Counting the bound states of the well r²e^(−r)

In the continuum in three dimensions, H = −∇² + V(r) (ħ = 1, mass ½), with V(r) = −8r²e^(−r). For E = 0, −1 and −2.6, limit the number N(ℓ) of levels below E with angular momentum ℓ, and the total Σ(2ℓ + 1)N(ℓ).

Limits and their constants are rounded outwards to the digits shown (lower ones down, upper ones up), before being turned into whole counts. The tables' limits and the percentages come from the printed numbers.

In t = ln r, N(ℓ) counts the levels of −d²/dt² − q below −λ², where λ = ℓ + ½ and q = r²(E − V). At E = 0, q = 8r⁴e^(−r), which peaks at r ≈ 4.0. As q ≤ 37.52 ≤ 6.5², only ℓ ≤ 5 can count (Hardy). Each nodal interval needs its own share of ∫q₊^p dt, where q₊ = max(q, 0) (Bargmann for p = 1, otherwise Glaser–Martin–Grosse–Thirring):
∫q₊ dt = 48, times 1/2, gives N ≤ 24.00/λ
∫q₊² dt = 1260, times 3/16, gives N ≤ 236.3/λ³
∫q₊⁴ dt = 638512875/512 ≈ 1247100, times 945/8192, gives N ≤ 143900/λ⁷
Solvable wells in t, with y ∝ r^b, give both limits. Pöschl and Teller's c + Ay/(1 + y)² has ⌈(√(A + b²/4) − 2√(λ² − c))/b − ½⌉ levels. A negative count means none. Interval arithmetic proves:
(a) Aimed at ℓ = 4, y = (r/3.9)^(5/2) allows q ≥ −13.92 + 204y/(1 + y)², so N ≥ ⌈5.234 − 4√(λ² + 13.92)/5⌉.
(b) Aimed at ℓ = 0, y = (r/3.5)³ allows q ≥ −2.55 + 144y/(1 + y)², so N ≥ ⌈3.531 − 2√(λ² + 2.55)/3⌉.
(c) Aimed at ℓ = 4, y = (r/3.9)³ allows q ≤ 2.27 + 144y/(1 + y)², so N ≤ ⌈3.532 − 2√(λ² − 2.27)/3⌉ for λ² > 2.27.
(d) Aimed at ℓ = 0, y = (r/3.7)³ allows q ≤ 168y/(1 + y)², so N ≤ ⌈3.850 − 2λ/3⌉.
The table has the three integral limits that depend on λ, which are to be rounded down, and the lettered ones, which are to be rounded up. Then come the range that all the limits prove, and the true N from a validated node count.
ℓ | p=1 | p=2 | p=4 | (a) | (b) | (c) | (d) | proved | N
0 | 48.0 | 1900 | 18500000 | 2.22 | 2.41 | none | 3.52 | 3–4 | 3
1 | 16.0 | 70.1 | 8430 | 2.01 | 2.07 | none | 2.85 | 3 | 3
2 | 9.60 | 15.2 | 236 | 1.64 | 1.55 | 2.21 | 2.19 | 2–3 | 2
3 | 6.86 | 5.52 | 22.4 | 1.14 | 0.96 | 1.43 | 1.52 | 2 | 2
4 | 5.34 | 2.60 | 3.86 | 0.55 | 0.34 | 0.71 | 0.85 | 1 | 1
5 | 4.37 | 1.43 | 0.95 | −0.09 | −0.29 | 0.01 | 0.19 | 0 | 0
The total, 45, is bracketed by 3 + 9 + 10 + 14 + 9 = 45 and 4 + 9 + 15 + 14 + 9 = 51. For ℓ ≤ 5, Bargmann alone allows 272, and all the integrals 194. Numerically, as λ rises from ½, N drops at λ ≈ 2.34450, 3.95522 and 5.44220. These have Σλ ≈ 11.74192 and Σλ³ ≈ 235.9461, which are 49% and 99.9% of their Lieb–Thirring limits, 24.00 and 236.3.

At E = −1, q = 8r⁴e^(−r) − r², which peaks at r ≈ 3.4 and vanishes at 0.441 and 5.48. As q ≤ 24.13 ≤ 5.5², only ℓ ≤ 4 can count. The integrals are about 23.238, 403.87 and 168120, so N ≤ 11.62/λ, 75.73/λ³ and 19400/λ⁷.
Morse's c + A(2y − y²) has ⌈(√A − √(λ² − c))/|b| − ½⌉ levels.
(a) Aimed at ℓ = 3, y = (r/3.4)^(5/4) allows q ≥ −20.36 + 44(2y − y²), so N ≥ ⌈4.806 − 4√(λ² + 20.36)/5⌉.
(b) Aimed at ℓ = 0, y = (r/3.5)^(3/2) allows q ≥ −7.69 + 30(2y − y²), so N ≥ ⌈3.151 − 2√(λ² + 7.69)/3⌉.
(c) Aimed at ℓ = 3, y = (r/3.2)⁴ allows q ≤ 3.38 + 88y/(1 + y)², so N ≤ ⌈1.898 − √(λ² − 3.38)/2⌉ for λ² > 3.38.
(d) Aimed at ℓ = 0, y = (r/2.9)⁴ allows q ≤ 0.14 + 132y/(1 + y)², so N ≤ ⌈2.416 − √(λ² − 0.14)/2⌉.
ℓ | p=1 | p=2 | p=4 | (a) | (b) | (c) | (d) | proved | N
0 | 23.3 | 606 | 2490000 | 1.17 | 1.27 | none | 2.26 | 2–3 | 2
1 | 7.75 | 22.5 | 1140 | 1.002 | 1.04 | none | 1.69 | 2 | 2
2 | 4.65 | 4.85 | 31.8 | 0.67 | 0.66 | 1.06 | 1.19 | 1–2 | 1
3 | 3.32 | 1.77 | 3.02 | 0.23 | 0.17 | 0.41 | 0.68 | 1 | 1
4 | 2.59 | 0.84 | 0.52 | −0.30 | −0.38 | −0.15 | 0.18 | 0 | 0
The total, 20, is bracketed by 2 + 6 + 5 + 7 = 20 and 3 + 6 + 10 + 7 = 26.

At E = −2.6, q = 8r⁴e^(−r) − 2.6r², which peaks at r ≈ 2.7 and vanishes at 0.889 and 3.79. As q ≤ 9.63 ≤ 3.5², only ℓ ≤ 2 can count. The integrals are about 6.9083, 48.890 and 3256.3, so N ≤ 3.455/λ, 9.167/λ³ and 375.7/λ⁷.
(a) Aimed at ℓ = 0, y = (r/2.7)² allows q ≥ −3.61 + 13(2y − y²), so N ≥ ⌈1.302 − √(λ² + 3.61)/2⌉.
(b) Aimed at ℓ = 2, y = (r/2.7)⁴ allows q ≤ 0.34 + 37.2y/(1 + y)², so N ≤ ⌈1.105 − √(λ² − 0.34)/2⌉ for λ² > 0.34.
(c) Aimed at ℓ = 0, y = (r/2.3)⁶ allows q ≤ 0.04 + 72y/(1 + y)², so N ≤ ⌈1.000 − √(λ² − 0.04)/3⌉.
ℓ | p=1 | p=2 | p=4 | (a) | (b) | (c) | proved | N
0 | 6.91 | 73.4 | 48100 | 0.31 | none | 0.85 | 1 | 1
1 | 2.31 | 2.72 | 21.99 | 0.09 | 0.42 | 0.51 | 1 | 1
2 | 1.39 | 0.59 | 0.62 | −0.27 | −0.11 | 0.17 | 0 | 0
The total is exactly 1 + 3 = 4.